A particle in a floor plan of 13 rectangles

· A · · · ·
· B C D · E
F G H I J K
L · · M · ·

The columns are 2, 1, 1, 1, 2 and 1 wide, and the rows, from the top, 1, 1, 2 and 4 high. Bound the lowest eigenvalue λ of the continuum −∇² in the lettered region, with ψ = 0 on its walls. Then bound the probabilities of some well-occupied rectangles.

Bounds, including those on probabilities, are rounded outwards (lower ones down, upper ones up). Gaps and the probabilities' ranges come from the printed bounds.

Enlarging the region lowers λ, so the enclosing 8×8 box gives λ ≥ π²(1/64 + 1/64) ≥ 0.3084. Rounding it into a disc of the same area 33 also lowers it (Faber–Krahn), so λ ≥ 2.4048²π/33 ≥ 0.5505. Along a wall-to-wall chord of length ℓ, the kinetic energy is at least π²/ℓ² per unit probability. Summed over the axis-parallel chords through a point, 1/ℓ² is 1/64 + 1/49 = 113/3136 in I; 1/64 + 1/36 = 25/576 in F; 1/64 + 1/16 = 5/64 in G; 1/64 + 1/9 = 73/576 in H and K; 1/49 + 1/9 = 58/441 in D; 1/16 + 1/9 = 25/144 in B; and no less in A, C, E, J, L and M. So λ ≥ 113π²/3136 ≥ 0.3556.

The inscribed 3×3 rectangle BCDGHI gives λ ≤ 2π²/9 ≤ 2.194. A better trial state mixes the normalized ground states of three rectangles, each extended by zero: u₁ on BCDGHI (3×3, level 2.194), u₂ on FGHIJK (8×2, level 2.622) and u₃ on FL (2×6, level 2.742). Where they overlap, (∫uᵢuⱼ, ∫∇uᵢ·∇uⱼ) is (0.599, 0.750) for u₁u₂; (0.0859, 0.0369) for u₂u₃. These are rounded to the safe side, and ψ = 10u₁ + 6u₂ + u₃ has ∫ψ² ≥ 209.9108 and ∫|∇ψ|² ≤ 406.9768, so λ ≤ 1.939.

Hersch's method gives each shared edge its own number p, and adds p∫ψ² over that edge to the energy on one side and −p∫ψ² on the other, which changes nothing in total. Each rectangle then separates into intervals with these Robin coefficients at their ends (∞ at walls), and λ is at least the lowest rectangle's level. The table gives each interval's two coefficients and its ground state, with rounded constants and coordinates measured within the rectangle, and adds up the exact levels, each rounded down.

rectangle | x ends: ground state | y ends: ground state | level ≥
A | (∞, ∞): sin(πx) | (−2.9, ∞): sinh(2.88(1−y)) | 9.869 − 8.306 = 1.563
B | (∞, 0): sin(πx/2) | (−1.1, 2.9): sinh(0.942(1−y) + 0.34) | 2.467 − 0.887 = 1.580
C | (0, 0.4): cos(0.593x) | (−0.6, ∞): sin(1.05(1−y)) | 0.351 + 1.108 = 1.459
D | (−0.4, ∞): sin(1.26(1−x)) | (−1, ∞): (1−y) | 1.598
E | (∞, ∞): sin(πx) | (−2.9, ∞): sinh(2.88(1−y)) | 9.869 − 8.306 = 1.563
F | (∞, −0.4): sin(0.380x) | (1, ∞): sin(1.14(2−y)) | 0.144 + 1.309 = 1.453
G | (0.4, −0.2): cos(0.335x − 0.87) | (∞, 1.1): sin(1.16y) | 0.112 + 1.354 = 1.466
H | (0.2, 0.2): cos(0.622x − 0.31) | (∞, 0.6): sin(1.05y) | 0.387 + 1.093 = 1.480
I | (−0.2, 1): cos(0.686x + 0.28) | (2.9, 1): sin(1.01y + 0.33) | 0.470 + 1.017 = 1.487
J | (−1, 1.1): sinh(0.998(2−x) + 1.5) | (∞, ∞): sin(πy/2) | −0.997 + 2.467 = 1.470
K | (−1.1, ∞): sinh(0.553(1−x)) | (∞, 2.9): sin(1.35y) | −0.307 + 1.829 = 1.522
L | (∞, ∞): sin(πx/2) | (∞, −1): sinh(0.999y) | 2.467 − 0.999 = 1.468
M | (∞, ∞): sin(πx) | (∞, −2.9): sinh(2.90y) | 9.869 − 8.410 = 1.459

Hence λ ≥ 1.453, set by F. Subdividing tightens this. Each row below uses the optimal p on its grid for the lower bound, and Rayleigh–Ritz with piecewise biquadratic functions for the upper one. Graded parts grow as 1:3:5:… from both ends.

parts per side | numbers p | functions | lower | upper | gap/upper | time
1 | 14 | 29 | 1.480 | 1.694 | 13% | 9 ms
2 equal | 80 | 161 | 1.545 | 1.664 | 7.2% | 30 ms
4 equal | 368 | 737 | 1.593 | 1.650 | 3.5% | 80 ms
8 equal | 1568 | 3137 | 1.619 | 1.645 | 1.6% | 0.2 s
8 graded | 1568 | 3137 | 1.629 | 1.643 | 0.85% | 0.3 s
16 graded | 6464 | 12929 | 1.6381 | 1.6417 | 0.22% | 1.0 s

The certificate's 1.453 closes 83% of the gap between Faber–Krahn's 0.5505 and the upper bound 1.6417.

Add a potential ±v where the ground state has probability P. As a trial state it gives λ(±v) ≤ λ ± vP, so with λ ≤ 1.6417, Hersch's lower bounds on λ(+v) and λ(−v) confine P.

place | v | λ(+v) ≥ | λ(−v) ≥ | proved range of P | best trial state
H | 0.5 | 1.7910 | 1.4578 | 29.8% to 36.8% | 33.5%
I | 0.2 | 1.6748 | 1.5920 | 16.5% to 24.9% | 20.7%
G | 0.5 | 1.7250 | 1.5223 | 16.6% to 23.9% | 20.1%
F | 0.2 | 1.6491 | 1.6184 | 3.7% to 11.7% | 7.5%